Stark shift of (E)-1,3-pentadiene at 8 kV/cm

Treat (E)-1,3-pentadiene (SMILES C=C/C=C/C), with the dihedral C–C–C–C near 180°, as a rigid rotor with principal axes a, b and c, ignoring nuclear spin and any torsion or inversion (whose tunnelling can average away a component of a real dipole). Its calculated dipole (B3LYP/def2-SVPD) is 0.67 D along the a axis and 0.07 D along the b axis. With no angular momentum about the field, a state is a function of the field's direction n = (x, y, z) in the frame (a, b, c). In GHz, with its rounded rotational constants, a coupling of 0.5034 per D·kV/cm and L = −i n×∇ on the unit sphere,

H = 28.6 L_x² + 2.14 L_y² + 2.01 L_z² − 2.7x − 0.28y.

Bound its lowest eigenvalue E, and how well 8 kV/cm orients the dipole. All claims are about this model, not about experiment.

Bounds, including derived ones and any figure marked "at least", are rounded outwards (lower ones down, upper ones up), and the field term's minimum is rounded down. Gaps and percentages come from the printed bounds.

The field term alone gives E ≥ −2.71448. To use the kinetic energy, take Barta's bound E ≥ min Hψ/ψ with ψ = exp(k·n). The linear part of this local energy is (4.15k_x − 2.7)x + (30.61k_y − 0.28)y, when k_z = 0, and the rest is −28.6(n×k)_x² − 2.14(n×k)_y² − 2.01(n×k)_z². Cancelling the linear part, with k ≈ (0.651, 0.00915, 0), proves E ≥ −0.909. The better choice k = (0.53, 0.009, 0) has

Hψ/ψ ≈ −0.5005x − 0.0045y − 0.0002x² + 0.0192xy − 0.5646y² − 0.6034z².

Add 0.604(x² + y² + z² − 1), which is zero, and complete the squares:

0.6038(x + 0.01588y − 0.4144)² + 0.03924(y + 0.04379)² + 0.0005574z² − 0.7078.

Done in exact fractions, this gives E ≥ −0.708.

From above, k = (0.6, 0.009, 0) has |⟨n⟩| = coth 2|k| − 1/(2|k|) = 0.366239, with |k| = 0.600067, and energy (0.366239/0.600067)(2.075·0.6² + 15.305·0.009² − 2.7·0.6 − 0.28·0.009). Hence E ≤ −0.5335.

For a convergent ladder, keep the spherical harmonics up to J, and within the rest replace the field term by its minimum, about −2.71448. That lowers H and leaves only shell J + 1 coupled; higher shells lie above 2.01(J + 2)(J + 3) − 2.71448. At J = 0 the coupled levels solve E = −2.7²/[3(1.436 − E)] − 0.28²/[3(27.896 − E)], the rest of shell 1 lies at 28.026, and the bound is the least of all these.

J | lower | Ritz (upper) | gap/|E| | time
0 | −1.00 | 0 | 186% | 4 ms
1 | −0.541 | −0.521 | 3.7% | 4 ms
2 | −0.53660 | −0.53649 | 0.021% | 4 ms
3 | −0.53658399 | −0.53658381 | 3.4×10⁻⁵% | 6 ms
4 | −0.53658398 | −0.53658397 | 1.9×10⁻⁶% | 7 ms

So the exponentials miss E by 32% from below and 0.57% from above, and the ladder passes them at J = 1 and J = 2. Second-order perturbation theory, −(2.7²/4.15 + 0.28²/30.61)/3 = −0.5864, is too low by at least 0.049. Harmonic libration about the field, with quanta 3.303 and 3.626, gives half their sum less 2.71448, or 0.75, too high by at least 1.2. Taken alone, the dipole along a gives [−0.53581, −0.53580] and the dipole along b gives [−0.00085375, −0.00085374]; their sum is too low by at least 6.9×10⁻⁵.

E is concave in the field, and its slope against the relative field is −√(2.7² + 0.28²)⟨cos⟩, for the angle between dipole and field. At 7.92 and 8.08 kV/cm it is at least −0.526714 and −0.546526, against at most −0.536583 midway. So (−0.526714 + 0.536583)/0.01 ≤ √(2.7² + 0.28²)⟨cos⟩ ≤ (−0.536583 + 0.546526)/0.01, and for (E)-1,3-pentadiene ⟨cos⟩ lies in [0.3635, 0.3663]. The last Ritz state has ⟨n⟩ = (0.366, 0.006, 0), uncertified, for a dipole along (0.995, 0.103, 0). The next eigenvalue of this H, 4.15 above E without a field, lies in [4.449657, 4.449658] by the last row's matrices, which is 4.98624 to 4.98625 above it.

Gaps and ratios use the printed bounds unless stated. Intermediate decimals and uncertified values are each rounded from full precision. The comparisons with E use the table's best bounds, which are tighter than the worked exponentials'.